Frustrating spins 1/2 on an octahedron

All 6 sites have spin s = 1/2. H = Σ J Sᵢ·Sⱼ over 12 bonds:
J = 3 on 1–2, 1–3, 1–5, 3–6, 4–6, 5–6
J = 1 on 1–4, 2–6
J = x on 2–3, 2–5, 3–4, 4–5
As x rises from 0, bound the first point x* at which the ground state's total spin changes.

Bounds are rounded outwards (lower ones down, upper ones up), and the intercepts and slopes of the states' lines are rounded up. Percentages come from the printed bounds.

Write H = A + xB. For x ≤ 0, Lieb–Mattis applies to the sublattices {1,6} and {2,3,4,5}, of spins 2×1/2 = 1 and 4×1/2 = 2, so S = 1. Let E be the lowest energy with S = 1, and F that of the other 3 sectors. Certified diagonalization (<0.1 s) gives, at x = 0:
S | multiplets | energy ≥ | slope ⟨B⟩ ≤
0 | 5 | −6.163 | −0.051
1 | 9 | −7.765 | 0.956
2 | 5 | −2.646 | 0.945
3 | 1 | 4.999 | 1.001

Split B into solvable pieces, with S(…) summing spins:
  S(2,4)·S(3,5) ≥ −1×(1 + 1) = −2
So B ≥ −2. By Weyl, F ≥ −6.163 − 2x while E's state at x = 0 gives E ≤ −7.764 + 0.956x, so x* ≥ 1.601/2.956 ≥ 0.541.

E and F are concave, so they lie above their chords and below their states' lines ⟨A⟩ + x⟨B⟩. The spin holds while one of E's lines is under F's chords, and has changed once one of F's lines is under E's chords. A coarse scan first finds the spin changed at x = 1.5, so start there.
x = 1.5: E ≥ −6.388 with line −7.617 + 0.82x, and F ≥ −6.501 (S = 0) with line −4.999 − 0.999x.
  −7.617 + 0.82x minus F's chord is −1.454 at 0 and 0.114 at 1.5, so x* ≥ 1.5×1.454/1.568 ≥ 1.390.
  −4.999 − 0.999x minus E's chord is 2.766 at 0 and −0.1095 at 1.5, so x* ≤ 1.5×2.766/2.8755 ≤ 1.443.
x = 1.42: E ≥ −6.454 with line −7.653 + 0.845x, and F ≥ −6.421 (S = 0) with line −4.999 − 0.999x.
  [0, 1.42] is safe: at worst, at 1.42, −6.453 < −6.421.
  −7.653 + 0.845x minus F's chord is −0.0321 at 1.42 and 0.1155 at 1.5, so x* ≥ 1.42 + 0.08×0.0321/0.1476 ≥ 1.4373.
  −4.999 − 0.999x minus E's chord is 0.03642 at 1.42 and −0.1095 at 1.5, so x* ≤ 1.42 + 0.08×0.03642/0.14592 ≤ 1.4400.

So 1.4373 ≤ x* ≤ 1.4400. The width is 0.19% of the lower end, and Weyl's bound reached 38% of that end. To first order in x, S = 0 would cross at (−6.163 + 7.765)/(0.956 + 0.051) ≈ 1.59. Classical spins start to cant near 1.20. Further diagonalization finds a ground state with S = 0 at x = 1.45, 1.5, 2 and 3; S = 1 at x = 5 and 10.